H₂⁺ at a bond length of 4 in a spheroidal cavity, lowest σu state: bounding the mean inverse distance from a nucleus from both sides by a moment bootstrap

An electron moves around two fixed nuclei on the z axis: A, of charge 1, at z = −2, and B, of charge 1, at z = 2. Its distances are a from A and b from B. A hard wall confines it to a + b ≤ 6. E is the lowest level with angular momentum 0 about the z axis that is odd in z. In atomic units, without the constant Coulomb energy between A and B,
  H = −∇²/2 + V, with V = −1/a − 1/b.
Take it as known from a trial state that E ≤ −0.05434. The trial state's other means are not bounds, however. The task is to bound the mean inverse distance from a nucleus in the exact state, without a basis set.

Use the prolate spheroidal coordinates λ = (a + b)/4 and μ = (a − b)/4, and let p = λ² − μ², so that 1 ≤ λ ≤ 3/2, −1 ≤ μ ≤ 1 and V = −λ/p. The lowest state is unique and has no nodes beyond those that its symmetry forces, so it is χ times a function of λ and μ that is even in μ, where χ = z. As ∇²χ = 0, ∇²(χf) = χΔf, where Δf = ∇²f + 2∇χ·∇f/χ. Then
  |∇λ|² = (λ² − 1)/(4p), |∇μ|² = (1 − μ²)/(4p), ∇λ·∇μ = 0, Δλ = λ/p − 1/(2λp), Δμ = 1/(2μp) − μ/p.
The quantity to bound is the mean of O = λ/(2p). In the trial state, which comes from a large variational calculation, this mean is about 0.88 (computed).

Let ψ be the lowest state, ⟨X⟩ the mean of X with weight |ψ|², and g = ∇ ln(ψ/χ). For any function f, ⟨f(H − E)⟩ = 0, which after integrating by parts reads
  ⟨f|g|²/2 + f(V − E) − Δf/4⟩ = 0.
For any vector field Y, integrating by parts gives
  ⟨Y·g + div Y/2⟩ = 0,
where div includes the weight |χ|², so that div(h∇v) = ∇h·∇v + hΔv. Here Y and ∇f must stay bounded near the charges, have no jumps, and grow at most like a power, so that no boundary term is left. The bootstrap keeps a few of these identities, forgets that they come from a wave function, and allows any probability distribution of the configuration and of g that satisfies them. The bound is the most extreme mean of any allowed distribution. An identity that this distribution already satisfies can't improve it alone. One that it violates may not either, if other distributions tie with it. To prove a bound, add the identities with multipliers, so that f and Y become sums. Completing the square in g gives
  ⟨f(V − E) − Δf/4 + div Y/2 − |Y|²/(2f)⟩ ≤ 0, provided that f ≥ 0.
As f ≥ 0, this stays true with E raised to −0.05434. Call the function in these brackets U. Then if O + U ≥ C everywhere, ⟨O⟩ ≥ C, and if O − U ≤ C everywhere, ⟨O⟩ ≤ C. “Proved” means that this was verified rigorously for all configurations by Bernstein subdivision. Proved bounds are rounded outwards. Limits are for ε → 0⁺, and a vanishing probability can still add to a mean that is large there. The distributions are rounded, so they meet even the kept identities only to within about 3% of their terms.

Each round scans a list of 26 simple identities for single additions, taking each f with its matching Y. It also looks for groups, by adding all the identities up to some degree and, if they gain, dropping the least useful in turn. It sets aside additions that gain too little, are numerically doubtful, or would bring more than 6 new identities or 14 in all. Of the rest it keeps the one with the largest estimate of ln(old gap/new gap)/(n + 1), even if another has a better bound. Here n is the number of identities added, and the gap is to the trial state's mean of O. Any other additions shown are picked afterwards, and only if their bounds are worse and don't nearly tie. The tests on the distributions also come afterwards, and play no part in the choice.

First the lower bound. Start with (1) and (2):
  (1) f = 1: ⟨|g|²⟩/2 − ⟨λ/p⟩ − E = 0.
  (2) Y = ∇λ: ⟨∇λ·g⟩ + ⟨λ/p⟩/2 − ⟨1/(λp)⟩/4 = 0.
These alone give nothing beyond the range of O itself (computed).

Round 1. Some of the candidate identities:
  (3) Y = λμ∇μ: ⟨λμ∇μ·g⟩ + 3⟨λ/p⟩/8 − 5⟨λμ²/p⟩/8 = 0.
  (4) Y = μ∇μ: ⟨μ∇μ·g⟩ + 3⟨1/p⟩/8 − 5⟨μ²/p⟩/8 = 0.
  (5) f = λ: ⟨λ|g|²⟩/2 + ⟨1/(λp)⟩/8 − ⟨λ/p⟩/4 − ⟨λ²/p⟩ − E⟨λ⟩ = 0.
  (6) f = λ²: ⟨λ²|g|²⟩/2 + 3⟨1/p⟩/8 − 5⟨λ²/p⟩/8 − ⟨λ³/p⟩ − E⟨λ²⟩ = 0.
  (7) Y = λ∇λ: ⟨λ∇λ·g⟩ + 5⟨λ²/p⟩/8 − 3⟨1/p⟩/8 = 0.
  (8) Y = λ²∇λ: ⟨λ²∇λ·g⟩ + 3⟨λ³/p⟩/4 − ⟨λ/p⟩/2 = 0.
Adding identities to those kept so far would give (computed):
  (3): ⟨O⟩ ≥ 0.36
  (4), (5) and (6): ⟨O⟩ ≥ 0.56
  (4): ⟨O⟩ ≥ 0.36
  (5) and (7): ⟨O⟩ ≥ 0.38
  (8): ⟨O⟩ ≥ 0.37
Keep (4), (5) and (6). Leaving one of them out would give, for example (computed):
  (4) and (6) alone: ⟨O⟩ ≥ 0.47
  (4) and (5) alone: ⟨O⟩ ≥ 0.45
With f = −2.88 + 5λ − 2λ² and Y = 0.6∇λ + 0.7μ∇μ, ⟨O⟩ ≥ 0.54 is proved.
One more round was tried, but did not end in a better proved bound.

Now the upper bound. Start with (1) and (2).
With f = 0.75 and Y = 5∇λ, ⟨O⟩ ≤ 3.3 is proved.

Round 1. Adding identities to those kept so far would give (computed):
  (4): ⟨O⟩ ≤ 1.30
  (7): ⟨O⟩ ≤ 3.05
  (5) and (7): ⟨O⟩ ≤ 2.65
Keep (4). With f = 0.45 and Y = 2.4∇λ − 1.5μ∇μ, ⟨O⟩ ≤ 1.32 is proved.
The allowed distribution with the largest ⟨O⟩ is about this one (computed), which no wave function has:
  probability 0.63 at λ = 1.5, μ = 0.9 (at the wall, 1.2 from B), with g = −5.33∇λ + 3∇μ
  probability 0.37 at λ = 1, μ = 0.9 (between A and B, 0.20 from B), with g = −5.33∇λ + 3∇μ

Round 2. Some of the candidate identities, tested on this distribution with E = −0.05434:
  (6) as above.
    Here the left side is 5.00 + 0.89 − 1.83 − 3.42 + 0.10 ≈ 0.74.
  (8) as above.
    Here the left side is −1.64 + 2.57 − 1.30 ≈ −0.37.
  (7) as above.
    Here the left side is −1.09 + 1.83 − 0.89 ≈ −0.15.
  (9) f = μ²: ⟨μ²|g|²⟩/2 − 3⟨1/p⟩/8 + 5⟨μ²/p⟩/8 − ⟨λμ²/p⟩ − E⟨μ²⟩ = 0.
    Here the left side is 1.99 − 0.89 + 1.21 − 2.11 + 0.04 ≈ 0.24.
  (10) Y = μ²∇λ: ⟨μ²∇λ·g⟩ + ⟨λμ²/p⟩/2 − ⟨μ²/(λp)⟩/4 = 0.
    Here the left side is −0.59 + 1.05 − 0.45 ≈ 0.01.
Adding identities to those kept so far would give (computed):
  (6) and (8): ⟨O⟩ ≤ 1.17
  (7): ⟨O⟩ ≤ 1.26
  (9) and (10): ⟨O⟩ ≤ 1.21
Keep (6) and (8). Leaving one of them out would give, for example (computed):
  (6) alone: ⟨O⟩ ≤ 1.28
  (8) alone: ⟨O⟩ ≤ 1.27
With f = 1.09 − 0.4λ² and Y = (4.4 − 1.5λ²)∇λ − 1.5μ∇μ, ⟨O⟩ ≤ 1.18 is proved.

Round 3. Some of the candidate identities:
  (11) f = λμ²: ⟨λμ²|g|²⟩/2 − 3⟨λ/p⟩/8 + ⟨μ²/(λp)⟩/8 + 3⟨λμ²/p⟩/8 − ⟨λ²μ²/p⟩ − E⟨λμ²⟩ = 0.
  (12) Y = λμ²∇λ: ⟨λμ²∇λ·g⟩ + 5⟨λ²μ²/p⟩/8 − 3⟨μ²/p⟩/8 = 0.
  (13) f = λ²μ²: ⟨λ²μ²|g|²⟩/2 − 3⟨λ²/p⟩/8 + 3⟨μ²/p⟩/8 − ⟨λ³μ²/p⟩ − E⟨λ²μ²⟩ = 0.
  (14) Y = λ²μ²∇λ: ⟨λ²μ²∇λ·g⟩ + 3⟨λ³μ²/p⟩/4 − ⟨λμ²/p⟩/2 = 0.
Adding identities to those kept so far would give (computed):
  (9) and (10): ⟨O⟩ ≤ 1.118
  (11), (12), (13) and (14): ⟨O⟩ ≤ 1.034
  (5) and (7): no gain (meaning under about 1% of what is left to gain)
  (3): ⟨O⟩ ≤ 1.141
Keep (11), (12), (13) and (14). Leaving one of them out would give, for example (computed):
  (11), (12) and (13) alone: ⟨O⟩ ≤ 1.095
  (11), (12) and (14) alone: ⟨O⟩ ≤ 1.122
With f = 0.231 − 0.1λ² + 2.02λμ² − 1.3λ²μ² and Y = (2.34 − 1.1λ² + 5.1λμ² − 3λ²μ²)∇λ − 0.96μ∇μ, ⟨O⟩ ≤ 1.037 is proved.
One more round was tried, but did not end in a better proved bound.

Together, 0.54 ≤ ⟨O⟩ ≤ 1.037.